Bosons with three-body repulsion on the ABB chain at filling 1/2

Each site of the infinite ABB chain (the pattern A, B, B repeats) holds any number of bosons, n = b†b. An A site (1/3 of all) has 2 AB bonds, and a B site has 1 AB bond and 1 BB bond.
H = −Σ_AB K_ij − ½ Σ_BB K_ij + Σ u_i, with K_ij = b_i†b_j + h.c. and u = (8/3)n(n − 1)(n − 2), to which B sites add −3n.
Bound e, the lowest energy per site at mean density ⟨n⟩ = 1/2.

Bounds and percentage ranges are rounded outwards (lower ends down, upper ends up). Gaps and other percentages come from the printed numbers.

Anderson's bound writes H as a sum of overlapping cluster Hamiltonians h, each at least its lowest level. A chemical potential handles the density: replacing u by v = u + 3.8n shifts e by 1.9. Each h conserves N = Σ n, so small N can be diagonalized (levels at or near the minimum are rounded down, to certified floors). For the tail of large N, h is bounded by a sum of one-site floors, since ±K_ij ≤ n_i + n_j.
An AB bond, from A to B, has h = −K₁₂ + ½v₁ + (2/3)v₂. On |0, 2⟩, |1, 1⟩, |2, 0⟩ it is [16/15, −√2, 0; −√2, 73/30, −√2; 0, −√2, 3.8]. For N = 0…3 the lowest levels are 0, 0.005, 0.011, 1.274. For whole n the floor is (4/3)n³ − 4n² + (107/30)n ≥ n − 0.2 on A and (16/9)n³ − (16/3)n² + (139/45)n ≥ n − 44/15 on B, so h ≥ N − 47/15, which is at least 0.8666 from N = 4 on.
A BB bond has h = −½K₁₂ + (1/3)(v₁ + v₂). On |1, 1⟩, |2, 0⟩ (symmetrized) it is [8/15, −1; −1, 8/15]. For N = 0…4 the lowest levels are 0, −0.233, −0.4667, −0.316, 0.55. For whole n the floor is (8/9)n³ − (8/3)n² + (139/90)n ≥ 5n − 157/15 on each end, so h ≥ 5N − 314/15, which is at least 4.0666 from N = 5 on.
So e ≥ −1.9 + 2/3 × 0 + 1/3 × (−0.4667) ≥ −2.056.

Trial states bound e from above. The best Gutzwiller product of one-site states that was found has probabilities P(0), P(1), … ≈ 0.843, 0.145, 0.012, <0.001, … with |⟨b⟩| = 0.41 on A, and 0.460, 0.415, 0.124, 0.001, <0.001, … with |⟨b⟩| = 0.77 on B. From its unrounded amplitudes, on-site energy −1.3236 and hopping −0.6226 give e ≤ −1.946. Products of clusters of 2 sites, holding 1/2 of the AB bonds and 1/2 of the BB bonds, give −1.954. Matrix-product states of bond dimension 2, 4, 8 and 12 give −1.971, −1.974, −1.975 and −1.975.

In the table, a cluster's bonds first have equal weights within a class, each with its share of its ends. Then each u, n and bond gets its own weight. The chemical potential is optimized for every entry. Sectors up to the listed N are certified one by one, on symmetric states, which hold the lowest level by Perron–Frobenius. A star is all the bonds at one site. Gaps from the reweighted bounds to −1.975 are relative to T = 0.642, the size of the hopping energy in the matrix-product state.
clusters | sites | N ≤ | states in the largest sector | e ≥ (equal) | e ≥ (reweighted) | gap | seconds
bonds | 2, 2 | 24 | 25 | −2.054 | −2.001 | 4.0% | 0.3
stars | 3, 3 | 8 | 45 | −2.037 | −2.001 | 4.0% | 0.2
4 consecutive sites | 4, 4 | 10 | 286 | −2.015 | −1.994 | 3.0% | 0.5
5 consecutive sites | 5, 5 | 13 | 2380 | −2.000 | −1.987 | 1.9% | 2
6 consecutive sites | 6, 6 | 15 | 15504 | −1.998 | −1.987 | 1.9% | 20

Once averaged over the lattice's symmetries, a state has the same ⟨n⟩, ⟨u⟩ and ⟨K⟩ throughout each class, and reweighting exploits that. The optimum of the equally weighted 6 consecutive sites has these uncertified averages (leaving out a cluster whose bonds' best weights are nearly 0, where any missing share lies):
part | averages | its best share of the class's u or K
α: 1 B site of degree 1 | ⟨n⟩ = 1.12, ⟨u⟩ = −3.33 | 0.10
β: 1 B site of degree 2 | ⟨n⟩ = 0.80, ⟨u⟩ = −2.41 | 0.34
γ: 1 A site of degree 2 | ⟨n⟩ = 0.18, ⟨u⟩ = 0.001 | 0.98
δ: 1 B site of degree 2 | ⟨n⟩ = 0.77, ⟨u⟩ = −2.30 | 0.39
ε: 1 B site of degree 2 | ⟨n⟩ = 0.91, ⟨u⟩ = −2.73 | 0.16
ζ: 1 A site of degree 1 | ⟨n⟩ = 0.22, ⟨u⟩ = 0.0001 | 0.01
1 BB bond α–β | ⟨K⟩ = 1.82 | 0.43
1 AB bond β–γ | ⟨K⟩ = 0.70 | 0.47
1 AB bond γ–δ | ⟨K⟩ = 0.69 | 0.49
1 BB bond δ–ε | ⟨K⟩ = 1.62 | 0.56
1 AB bond ε–ζ | ⟨K⟩ = 0.90 | 0.03
After reweighting, ⟨u⟩ = −2.00 on B sites, ⟨u⟩ = 0.0002 to 0.0004 on A sites, ⟨K⟩ = 1.30 on BB bonds and ⟨K⟩ = 0.66 on AB bonds. Leaving the weights of n, of u or of the bonds unoptimized gives −1.988, −1.987 or −1.988. With all weights free, also making equivalent sites agree on every P(n) up to n = 4 is inconclusive, as that search ended with a weaker bound. Thus −1.987 ≤ e ≤ −1.975, and the Gutzwiller bound is too high by 4.5% to 6.4% of T.

With the hopping scaled by s, using reweighted 5 consecutive sites:
s | e ≥ | Gutzwiller e ≤ | its largest |⟨b⟩|
1/4 | −1.581 | −1.569 | 0.79
1/2 | −1.693 | −1.670 | 0.79
3/4 | −1.831 | −1.798 | 0.78
5/4 | −2.156 | −2.108 | 0.77
3/2 | −2.335 | −2.280 | 0.76
2 | −2.710 | −2.643 | 0.75
As e is concave in s, the true hopping energy at s = 1 is at least (−2.335 + 1.975)/0.5 = −0.72 and at most (−1.975 + 1.831)/0.25 = −0.576.